Relaxation rate of a facilitated spin chain

In equilibrium the sites of an infinite chain independently hold 0 or 1, with probabilities 1/4 and 3/4. Site i is redrawn at rate 1 if at least one of the sets {i − 1, i + 2}, {i − 1, i + 3} and {i + 1, i + 2} holds only 1's, and is frozen otherwise. Bound the generator's gap Δ.

All bounds are rounded outwards (lower ones down, upper ones up). The percentage width comes from the printed bounds, as does the percentage after “at least”, which is rounded down.

Minus the generator is H = Σhᵢ, where hᵢ = g(1 − average over site i), and the rate g depends on the context, which is written with a dot for that site. A site with 111 on its right is always mobile, so that string can spread to free any site, and only constants are invariant.

On 2 free sites (in parentheses) between fixed ones, the nonzero blocks of H are
0(00,01,10,11)110 (and 4 more with this spectrum): [[3,−3,0,0], [−1,4,0,−3], [0,0,3,−3], [0,−1,−1,2]]/4, eigenvalues 0, 1/2, 1, 3/2
0(01,11)100 (and 6 more with this spectrum): [[3,−3], [−1,1]]/4, eigenvalues 0, 1
0(01,10,11)101: [[3,0,−3], [0,3,−3], [−1,−1,2]]/4, eigenvalues 0, 3/4, 5/4
1(00,01,10,11)110 (and 1 more with this spectrum): [[6,−3,−3,0], [−1,4,0,−3], [−1,0,4,−3], [0,−1,−1,2]]/4, eigenvalues 0, 1 (×2), 2

On 3 free sites, the slowest blocks of H are
0(000,001,010,011,100,101,110,111)110 (and 1 more with this spectrum): [[3,−3,0,0,0,0,0,0], [−1,4,0,−3,0,0,0,0], [0,0,3,−3,0,0,0,0], [0,−1,−1,5,0,0,0,−3], [0,0,0,0,6,−3,−3,0], [0,0,0,0,−1,4,0,−3], [0,0,0,0,−1,0,4,−3], [0,0,0,−1,0,−1,−1,3]]/4, characteristic polynomial x(x − 1)²(256x⁵ − 1536x⁴ + 3392x³ − 3360x² + 1449x − 216), eigenvalues 0, 0.323, 0.566, 1 (×2), 1.23, …
1(000,001,010,011,100,101,110,111)101: [[3,0,0,0,−3,0,0,0], [0,6,0,−3,0,−3,0,0], [0,0,6,−3,0,0,−3,0], [0,−1,−1,5,0,0,0,−3], [−1,0,0,0,4,0,−3,0], [0,−1,0,0,0,4,0,−3], [0,0,−1,0,−1,0,5,−3], [0,0,0,−1,0,−1,−1,3]]/4, characteristic polynomial x(x − 1)(2x − 3)(128x⁵ − 832x⁴ + 2008x³ − 2216x² + 1098x − 189), eigenvalues 0, 0.363, 0.812, 1, 1.18, …

Upper bounds. A test function Σₓe^(ikx)uₓ gives Δ ≤ f/S, its Dirichlet form over its variance, per site. Below, [w] is 1 where the string w occurs and 0 elsewhere. For u = [000000] at k = 0, f sums probability × rate × |change|² over one direction of each move that contributes: 00000(1→0)11 27/65536 × 1/4 × 1. S is the Fourier sum of the covariances at all distances, and both come from unrounded values. The best few distinct bounds from each length of string, with k the best multiple of π/2 or π/3 for each u:
u | mean | covariance at distance 0, 1, … | k | S | f | Δ ≤
[0] | 1/4 | 3/16 | 0 | 3/16 | 81/512 | 27/32
[00] | 1/16 | 15/256, 3/256 | 0 | 21/256 | 243/4096 | 81/112
[01] | 3/16 | 39/256, −9/256 | π | 57/256 | 837/4096 | 279/304
[000] | 1/64 | 63/4096, 15/4096, 3/4096 | 0 | 99/4096 | 27/2048 | 6/11
[101] | 9/64 | 495/4096, −81/4096, 27/4096 | π | 711/4096 | 297/2048 | 66/79
[0000] | 1/256 | 255/65536, 63/65536, 15/65536, 3/65536 | 0 | 417/65536 | 27/16384 | 36/139
[00000] | 1/1024 | 0.000976, 0.000243, 0.0000601, 0.0000143, … | 0 | 1695/1048576 | 27/65536 | 144/565
[000000] | 1/4096 | 0.000244, 0.0000610, 0.0000152, 3.76×10⁻⁶, … | 0 | 6813/16777216 | 27/262144 | 192/757
Optimizing u on 2, 3, 7, 9 sites (2, 4, 64, 256 parameters, 0.5 s) gives Δ ≤ 0.704, 0.499, 0.166, 0.152 at k = 0.

Lower bounds. Let εₘ be the least nonzero level of m consecutive terms with the worst fixed boundary. Terms more than 3 apart commute, so their products are ≥ 0, and ‖h‖ ≤ 1. Squaring the block and adding its translates, as Knabe did, then gives Δ ≥ (mεₘ − 3²)/(m − 3), which no length below makes positive. More flexibly, a semidefinite program makes Σᵢⱼhᵢhⱼ/(m − |i − j|) − γΣhᵢ/m + Y⊗1 − 1⊗Y ≥ 0 on the block, where Y acts on the excited states of m − 1 terms, within each class of strings that they connect. Over all translates Y cancels and only distant products are missing, so H² ≥ γH and Δ ≥ γ.
m | largest matrix | εₘ ≥ | that boundary | unknowns in Y | γ | seconds
4 | 16 | 0.2454 | 0…110 | 268 | 0.0983 | 0.2
5 | 32 | 0.2061 | 0…110 | 1205 | 0.116 | 1
6 | 64 | 0.1838 | 0…110 | 5060 | 0.123 | 30
7 | 128 | 0.1698 | 0…110 | – | not run | 0.1
8 | 256 | 0.1604 | 0…110 | – | not run | 0.4

What mattered at m = 5. Each version of that inequality is limited by a worst block state (uncertified), whose products at distance 0, 1, … add up to about the best γ, in units of its energy. With Y = 0 it has 17, 33, 29, 12, 9% of its energy on successive terms (averaged over degenerate states), whereas Y forces equal shares.
version | % of its energy in the leading contexts | products by distance | γ
Y = 0 | 0·111: 71, 1·111: 11, 0·110: 9, 1·110: 4, the rest: 5 | 1.000, −0.543, −0.572, 0.013, 0.001 | none
no products beyond distance 3 | 0·111: 72, 0·110: 14, 1·111: 4, 1·001: 3, the rest: 7 | 1.000, −0.549, −0.298, −0.046 | 0.107
full | 0·111: 74, 0·110: 14, 1·111: 3, 1·001: 3, the rest: 6 | 1.000, −0.579, −0.284, −0.024, 0.004 | 0.116

So 0.123 ≤ Δ ≤ 0.152, a width of 19% of the upper bound. The level ε₈ exceeds Δ by at least 5.5%.